Choosing N-representability conditions beyond P, Q and G: 11 electrons in 8 orbitals of the nitrate radical with its O1–N, N–O3 and N–O4 bonds stretched to 1.70 Å

The nitrate radical (NO₃, SMILES O=[N+]([O-])[O], with its heavy atoms numbered from the left), with its O1–N, N–O3 and N–O4 bonds stretched from 1.22 to 1.70 Å. It lies in the xz plane. We keep 11 electrons in 8 localized ROHF/6-31G* orbitals of the doublet, and freeze the other 20. Filled in the mean field: 1 = s(O1), 2 = s(N), 3 = σ(O3–N–O4), 4 = py(O1), 5 = σ(O1–N). Half filled: 6 = px(O1). Empty: 7 = σ*(O1–N), 8 = py(N).

H = Σ h_pq E_pq + ½ Σ (pq|rs)(E_pq E_rs − δ_qr E_ps), where E_pq = a_p†a_q + b_p†b_q, and a and b annihilate up and down electrons. Our bounds are for this finite model, defined by these rounded integrals, with h_pq = h_qp, (pq|rs) = (qp|rs) = (rs|pq) and all others zero. Repulsion integrals under 10 were replaced by their mean field. All energies are in millihartree.
h11 = −6190, h22 = −5143, h33 = −4532, h44 = −5628, h55 = −5641, h66 = −5706, h77 = −5335, h88 = −4546, h12 = −38, h15 = −351, h17 = −243, h25 = −410, h27 = 189, h36 = 174, h48 = 169, h57 = −370
(11|11) = 826, (11|22) = 260, (11|33) = 256, (11|44) = 754, (11|55) = 526, (11|66) = 782, (11|77) = 542, (11|88) = 277, (22|22) = 681, (22|33) = 600, (22|44) = 282, (22|55) = 471, (22|66) = 276, (22|77) = 506, (22|88) = 613, (33|33) = 581, (33|44) = 274, (33|55) = 432, (33|66) = 273, (33|77) = 455, (33|88) = 538, (44|44) = 772, (44|55) = 529, (44|66) = 719, (44|77) = 532, (44|88) = 300, (55|55) = 607, (55|66) = 535, (55|77) = 595, (55|88) = 454, (66|66) = 827, (66|77) = 541, (66|88) = 290, (77|77) = 619, (77|88) = 484, (88|88) = 615
(14|14) = 147, (15|15) = 60, (16|16) = 154, (17|17) = 72, (23|23) = 128, (25|25) = 58, (27|27) = 62, (28|28) = 105, (35|35) = 18, (37|37) = 17, (38|38) = 23, (45|45) = 27, (46|46) = 39, (47|47) = 23, (48|48) = 26, (56|56) = 25, (57|57) = 210, (58|58) = 16, (67|67) = 24, (78|78) = 22
(11|15) = −19, (11|17) = −37, (11|25) = 45, (11|27) = −24, (11|36) = −49, (11|48) = −92, (11|57) = 216, (22|15) = 16, (22|17) = 44, (22|25) = −20, (22|27) = 17, (22|36) = 31, (22|48) = 54, (22|57) = −177, (33|15) = 16, (33|17) = 39, (33|36) = 30, (33|48) = 44, (33|57) = −141, (44|15) = 24, (44|17) = 14, (44|25) = 48, (44|27) = −27, (44|36) = −43, (44|48) = −89, (44|57) = 188, (55|15) = 53, (55|17) = 58, (55|25) = 63, (55|27) = −44, (55|36) = −15, (55|48) = −12, (55|57) = 21, (66|15) = 22, (66|17) = 12, (66|25) = 47, (66|27) = −26, (66|36) = −52, (66|48) = −81, (66|57) = 202, (77|15) = 32, (77|17) = 44, (77|25) = 46, (77|27) = −34, (77|36) = −10, (77|48) = −12, (88|15) = 16, (88|17) = 40, (88|27) = −14, (88|36) = 23, (88|48) = 52, (88|57) = −147
(13|16) = −13, (14|18) = −29, (14|45) = 23, (14|47) = 18, (15|17) = 63, (15|25) = 11, (15|57) = 13, (16|23) = −10, (16|56) = 21, (16|67) = 19, (17|25) = 10, (23|26) = 13, (23|37) = −12, (23|56) = −10, (24|28) = 17, (25|27) = −57, (28|45) = 10, (28|58) = 11, (28|78) = −16, (35|37) = −14, (36|48) = 11, (36|57) = −32, (45|47) = 21, (45|78) = −10, (48|57) = −61, (56|67) = 23, (58|78) = −17

How cheaply can we bound the energy E of the lowest doublet to within 2? The variational 2-RDM (two-electron reduced density matrix) lower bound, or bootstrap, is a semidefinite program. Its unknowns are the one- and two-body moments (expectation values), and it minimizes ⟨H⟩ under conditions that the true state meets. The moments that it finds, the minimizer, need not be those of any state. They can be taken real, and averaged over spin rotations and the changes of orbitals' signs that leave H unchanged. For an open shell, averaging over rotations makes the program smaller but the bound weaker. We start with the sum rules ⟨N⟩ = 11, ⟨E_pq N⟩ = 11⟨E_pq⟩ and ⟨S²⟩ = ¾, and with ⟨O†O⟩ ≥ 0 for every O that removes two electrons (the P condition), adds two (Q) or moves one (G). At each step we try further conditions, going on to larger ones, up to a limit, if none gains much. We shortlist them by their results, and from that list keep the cheapest that meets the target, or else the cheapest that gains at least three quarters as much as the best.

For orbital 1, say, α1 = a1†a1, β1 = b1†b1, α1′ = 1 − α1, n1 = E11, m1 = 2 − n1, q1 = n1 − 1, S1 is its spin, and z1, s1 and d1 project on zero, single and double occupation. A configuration lists the number of electrons in each orbital. The upper bound comes from a truncated configuration-interaction (CI) trial state, here multireference CISD (up to two electrons moved from 22222100, 22212101 or 22211111), at −34987.53. Its main configurations, with their weights rounded down, are 22222100 77.5%, 22212101 8.1%, 22211111 4.8%, 22220120 2.7%, 22112201 2.7%, 22122200 0.89%. We build several such states with the help of full CI, which is affordable here, and pick one with a small error. Full CI also guides the search, by showing how much is left to gain. Numbers are computed in floating point unless they are called proved. Proved bounds are rounded outwards. Unproved energies and gains can be off by 1 in their last digit, as we round them so that they add up. Working uses the printed numbers, an expectation value given without working uses the unrounded moments, and a 0 may be a small number rounded.

Step 1. P, Q and G give −35008.27, which leaves a gap of 20.74. We show a few of the moments, rounded, in units of 10⁻³. We mostly pick ones that differ a lot from the trial state's, or that a test below depends on.
moment | meaning | trial state | minimizer
d7 | σ*(O1–N) doubly occupied | 36 | 48
m4 | holes in py(O1) | 172 | 283
n8 | electrons in py(N) | 181 | 294
m2m4 | holes in s(N) times holes in py(O1) | 4 | 16
E84 | an electron from py(O1) to py(N) | 349 | 377
E42² | a pair from s(N) to py(O1) | 7 | 13
E65E76 | electrons from σ(O1–N) to px(O1) and from px(O1) to σ*(O1–N) | −173 | −262
Against the trial state, the minimizer changes the terms of H that move no electrons by +27.1. Among the others, it saves most on moving an electron from py(O1) to py(N) (−15.9), then a pair from σ(O1–N) to σ*(O1–N) (−10.2), then an electron from σ(O1–N) to σ*(O1–N) (−8.0).

Erdahl's T1 condition is ⟨O†O + OO†⟩ ≥ 0 for any sum O of products of three annihilators. The three-body terms cancel. T2 is like T1, but for products of a creator followed by two annihilators. The negative eigenvalues of the whole T1 matrix, over spin orbitals, add up to −266 in those units, with most weight on products of the orbitals 388 (11%), 567 (11%), 357 (6%) and 488 (6%). Those of T2 add up to −1467, led by 7†57 (5%), 4†38 (5%), 7†67 (3%) and 8†57 (3%).

To find the numbered tests, we scan thousands of simple inequalities at the minimizer, and pick a few that it breaks, favouring short ones with a large estimated gain.

(1) This tests the amplitude for moving an electron from σ(O1–N) to σ*(O1–N) with the T2 operators u = b7†a5a7 and v = b6†a6a7, writing (u,v) for ⟨u†v + vu†⟩.
(u,u) = ⟨α5α7β7′ + α5′α7′β7⟩ = ⟨½ n7 − d7 + ⅔ S5·S7⟩ = ½(148) − 48 + ⅔(−40) ≈ −0.7, which is already impossible
(v,v) = ⟨α6β6′α7 + α6′β6α7′⟩ = ⟨½ s6 + ⅔ S6·S7⟩ = ½(885) + ⅔(5) ≈ 446
(u,v) = ⟨−a6†b7†b6a5⟩ = ⟨−⅙ E75 − ⅙ E75q6 − ⅓ E65E76⟩ = −⅙(147) − ⅙(10) − ⅓(−262) ≈ 61
For O = 8u − v, (O,O) = 64(−0.7) + 446 − 16(61) ≈ −575, which is impossible. The trial state gives 359. Mixing in 575/934 ≈ 62% of the trial state would repair it, so alone it can close at most that much of the gap.

(2) An orbital that is empty or doubly occupied acts as a spin ½ (Anderson's pseudospin), which adding a pair flips. W = ¼[(n2 − 1)(n4 − 1) + (E24² + E42²)] is a product of the pseudospins of s(N) and py(O1). It is ¼ or −¾ if neither is singly occupied, and otherwise 0. So W ≤ ¼(1 − s4).
⟨¼(1 − s4) − W⟩ = ⟨¼ m2 + ½ z4 − ¼ m2m4 − ½ E42²⟩ = ¼(20) + ½(7) − ¼(16) − ½(13) = −2, which is impossible. The trial state gives 0.8. So alone it can close at most 2/2.8 ≈ 71% of the gap.

T2′ extends T2 by letting each of its two squares add its own single annihilators, on any of the same orbitals, to O. Braces limit O to some orbitals. Three sets in braces give the orbitals for each of O's three factors. Doublet or quartet limits O to that spin. We can ask that a few orbitals have a positive reduced density matrix, with only the electron numbers and spins that the other orbitals can complete. Its higher moments are new unknowns, shared with any other condition on those orbitals.
A condition's cost is its number of Lagrange multipliers: one for an equation or inequality, and r(r + 1)/2 for each spin block with r rows, which makes 6304 for P, Q and G. Its least eigenvalue is that of its matrix at the current minimizer, in the moments' units, with a row for each distinct product of operators. Its gain is the rise in the bound when we add it and solve again. A density matrix has a row for each allowed state. Higher moments are chosen to make the least eigenvalue as large as possible, even where kept conditions share them.
To search for good orbitals for a type of condition, we estimate the gains of many choices, solve with up to three of the most promising, and list the best. Other candidates may just take the orbitals of a numbered test. In all we solve with 20 conditions, and list 12. From a long list like this one we also drop some at random, but never the best of all.
condition | cost | least eigenvalue | gain
(1) alone | 1 | – | 0.47
(2) alone | 1 | – | 0.04
(1) with any coefficients | 3 | −9.2 | 0.47
(2) for every choice of orbitals | 56 | – | 0.11
quartet T2 on {2,5,6,7} | 300 | −11 | 1.05
doublet T2 on {2,5,7}†{3,6}{4,8} | 300 | −12 | 1.01
T2′ on {5,6,7} | 606 | −14 | 1.17
T1 on {2,3,4,6,8} | 875 | −16 | 1.36
T2 on {5,7}†{3,6}{1,4,5,7,8} | 1030 | −14 | 1.95
density matrices of {2,5,6,7} and {3,5,6,7} | 1694 | −0.42 | 2.96
doublet T2 on {1,2,5,7}†{3,6}{4,5,7,8} | 2080 | −15 | 2.05
T2′ on {2,5,7}†{3,6}{4,5,7,8} | 2253 | −16 | 2.24
We keep the density matrices of {2,5,6,7} and {3,5,6,7}, and the gap falls to 17.78.

Step 2.
moment | meaning | trial state | minimizer
m4 | holes in py(O1) | 172 | 294
n8 | electrons in py(N) | 181 | 300
m3m4 | holes in σ(O3–N–O4) times holes in py(O1) | 30 | 107
E63 | an electron from σ(O3–N–O4) to px(O1) | −125 | −188
E84 | an electron from py(O1) to py(N) | 349 | 387

The negative eigenvalues of T1 add up to −167, led by 388 (18%), 488 (9%), 278 (6%) and 378 (6%). Those of T2 add up to −958, led by 4†38 (7%), 8†57 (3%), 3†44 (3%) and 7†57 (3%).

(3) This tests the amplitude for moving an electron from σ(O3–N–O4) to px(O1) with the T2 operators u = b3†a4b4, v = b6†a4b4 and w = b3†a8b8.
(u,u) = ⟨β3′α4β4 + β3α4′β4′⟩ = ⟨½ m3 + z4 − ½ m3m4⟩ = ½(107) + 6 − ½(107) = 6
(v,v) = ⟨α4β4β6′ + α4′β4′β6⟩ = ⟨½ − ½ m4 − ½ q6 + z4 + ½ m4q6⟩ = 500 − ½(294) − ½(116) + 6 + ½(122) = 362
(w,w) = ⟨β3′α8β8 + β3α8′β8′⟩ = ⟨1 − ½ m3 − n8 + d8 + ½ m3n8⟩ = 1000 − ½(107) − 300 + 12 + ½(121) = 719
(u,v) = ⟨−b6†b3 + b6†b3α4′ + b6†b3β4′⟩ = ⟨−½ E63 + ½ E63m4⟩ = −½(−188) + ½(−68) = 60
(u,w) = ⟨a8†b8†b4a4⟩ = ⟨½ E84²⟩ = ½(−108) = −54
(v,w) = 0
For O = 13u − 2v + w, (O,O) = 169(6) + 4(362) + 719 − 52(60) + 26(−54) − 4(0) = −1343, which is impossible. The trial state gives 823. So alone it can close at most 1343/2166 ≈ 62% of the gap.

We solve with 18 conditions, and list 12.
condition | cost | least eigenvalue | gain
(3) alone | 1 | – | 0.20
T2 on {3,6}†{4,8}{4,8} | 39 | −10 | 0.34
density matrix of {3,4,8} | 104 | −0.75 | 0.90
T2′ on {3,4,6} | 606 | −6.2 | 0.14
quartet T2 on {2,4,5,7,8} | 1275 | −4.8 | 0.64
T1 on {2,3,4,6,7,8} | 2695 | −16 | 1.90
T2′ on {3,4,6,8} | 2928 | −17 | 1.20
T2 on {2,3,4,5,6,7,8}†{3,4,8}{4,6,8} | 5754 | −15 | 1.46
T2′ on {4,5,6,7,8} | 10455 | −12 | 3.69
quartet T2 on {2,3,4,5,6,7,8} | 10878 | −11 | 2.29
T2′ on {2,3,4,5,6,7,8}†{4,8}{3,4,5,6,7,8} | 13951 | −21 | 3.89
all of T1 | 15792 | −17 | 3.27
We keep T2′ on {4,5,6,7,8}, and the gap falls to 14.09.

Step 3.
moment | meaning | trial state | minimizer
m4 | holes in py(O1) | 172 | 273
n8 | electrons in py(N) | 181 | 286
m3m4 | holes in σ(O3–N–O4) times holes in py(O1) | 30 | 84
E63 | an electron from σ(O3–N–O4) to px(O1) | −125 | −186
E84 | an electron from py(O1) to py(N) | 349 | 383

The negative eigenvalues of T1 add up to −79, led by 388 (28%), 488 (13%), 288 (8%) and 468 (7%). Those of T2 add up to −507, led by 4†38 (8%), 3†44 (3%), 3†38 (2%) and 4†28 (2%).

(4) This tests the amplitude for moving an electron from σ(O3–N–O4) to px(O1) with the T2 operators u = E34a4, v = E38a4, w = E64a4 and x = E68a4.
(u,u) = ⟨½ m3 + z4 − ½ m3m4⟩ = 10
(v,v) = ⟨m4 − ½ m3m4 + ½ m3n8 − ½ m4n8 − 2 S3·S8⟩ = 123
(w,w) = ⟨½ − ½ m4 − ½ q6 + z4 + ½ m4q6⟩ = 365
(x,x) = ⟨½ m4 + ½ n8 + ½ m4q6 − ½ m4n8 − ½ q6n8 − 2 S6·S8⟩ = 232
(u,v) = ⟨−½ E84m4 + ½ E83E34⟩ = 33
(u,w) = ⟨−½ E63 + ½ E63m4⟩ = 58
(u,x) = ⟨½ E34E86⟩ = −4
(v,w) = ⟨½ E83E64⟩ = 62
(v,x) = ⟨½ E63m4 + E83E68⟩ = −10
(w,x) = ⟨½ E84 − ½ E84m4 + ½ E64E86⟩ = 131
For O = 13u − 2v − 2w + x, (O,O) = 169(10) + 4(123) + 4(365) + 232 − 52(33) − 52(58) + 26(−4) + 8(62) − 4(−10) − 4(131) = −950, which is impossible. The trial state gives 686.

We solve with 12 conditions, and list 10.
condition | cost | least eigenvalue | gain
density matrix of {3,4,6,8} | 847 | −0.45 | 2.29
T2 on {3,4,6,8} | 2380 | −11 | 0.70
T2′ on {3,4,6,8} | 2928 | −12 | 0.85
quartet T2 on {1,2,4,5,7,8} | 4095 | −2.8 | 0.78
T2 on {2,5,7}†{2,4,8}{3,5,6,7,8} | 4731 | −7.5 | 0.96
T2′ on {2,3,4,5,6,7,8}†{4,8}{3,4,5,6,7,8} | 13951 | −9.3 | 1.46
all of T1 | 15792 | −12 | 1.85
quartet T2 | 25200 | −8.2 | 1.81
T2′ on {3,4,5,6,7,8} | 30201 | −18 | 2.80
T2 on {2,3,5,7,8}†{2,3,5,6,7,8}{3,4,5,6,7,8} | 33295 | −7.8 | 1.55
We keep the density matrix of {3,4,6,8}, and the gap falls to 11.80.

Step 4. The unit is now 10⁻⁴.
moment | meaning | trial state | minimizer
n8 | electrons in py(N) | 1811 | 2503
q6 | excess electrons in px(O1) | 413 | 911
s6 | px(O1) singly occupied | 9587 | 9077
E75 | an electron from σ(O1–N) to σ*(O1–N) | 1320 | 1362
E84 | an electron from py(O1) to py(N) | 3488 | 3820
Against the trial state, the minimizer changes the terms of H that move no electrons by +28.5. Among the others, it saves most on moving an electron from σ(O1–N) to σ*(O1–N) (−9.8), then an electron from py(O1) to py(N) (−6.9), then an electron from σ(O3–N–O4) to px(O1) (−3.9).

The negative eigenvalues of T2 add up to −2829, led by 5†28 (4%), 2†28 (3%), 4†28 (3%) and 2†27 (3%).

condition | cost | least eigenvalue | gain
quartet T2 | 25200 | −31 | 1.12
T2′ on {1,2,4,5,7,8} | 30201 | −77 | 2.08
doublet T2 on {1,2,3,4,5,7,8}†{2,5,7,8}{1,2,3,4,5,7} | 37401 | −50 | 1.93
We keep T2′ on {1,2,4,5,7,8}, and the gap falls to 9.72.

Step 5.
moment | meaning | trial state | minimizer
n8 | electrons in py(N) | 1811 | 2465
q6 | excess electrons in px(O1) | 413 | 883
s6 | px(O1) singly occupied | 9587 | 9107
E75 | an electron from σ(O1–N) to σ*(O1–N) | 1320 | 1354
E84 | an electron from py(O1) to py(N) | 3488 | 3811

The negative eigenvalues of T2 add up to −893, led by 2†27 (4%), 2†23 (4%), 2†26 (4%) and 3†17 (3%).

We solve with 6 conditions, and list 4.
condition | cost | least eigenvalue | gain
density matrix of {1,5,6,7} | 847 | −0.23 | 0.55
T2 on {1,2,5,7}†{3,6}{1,2,5,7} | 2608 | −18 | 0.24
T2′ on {1,4,5,6,7,8} | 30201 | −23 | 1.66
doublet T2 on {1,2,3,4,5,7,8}†{2,5,7,8}{1,2,3,4,5,7} | 37401 | −13 | 0.38
We keep T2′ on {1,4,5,6,7,8}, and the gap falls to 8.06.

In one more step we solve with 5 conditions, but the one that we would keep narrows the gap by only 5%. We stop without it.

These five additions cost 73398, and fall short of the target. Leaving out each addition in turn would lose 0.86, 0.00, 1.97, 1.50 and 1.66. For comparison, P, Q and G would leave 16.78 with all of T1 at a cost of 15792, or 5.32 with all of T2′ at a cost of 164856.

For the member of the multiplet with Sz = S, which S₊ annihilates, instead of the average over rotations, P, Q and G alone would cost 18200 and leave an energy gap of 16.27.

For the conditions that we kept, the Lagrange multipliers write H as a constant plus terms with nonnegative expectation values (a sum-of-squares certificate, too long to print). Rounding them and the trial state, checking in exact arithmetic and rounding the result outwards proves −34995.60 ≤ E ≤ −34987.53.
Evaluating the certificate in the trial state shows where the remaining gap is, rounded so as to add up: 0.15 in P, 1.17 in Q, 2.32 in G, 0.79 in the density matrices of {2,5,6,7} and {3,5,6,7}, 0.70 in the density matrix of {3,4,6,8}, 0.92 in T2′ on {1,2,4,5,7,8} and 2.01 in T2′ on {1,4,5,6,7,8}. The other condition has under 0.01. Full CI gives −34988.66, so 1.13 of the gap is the trial state's own error.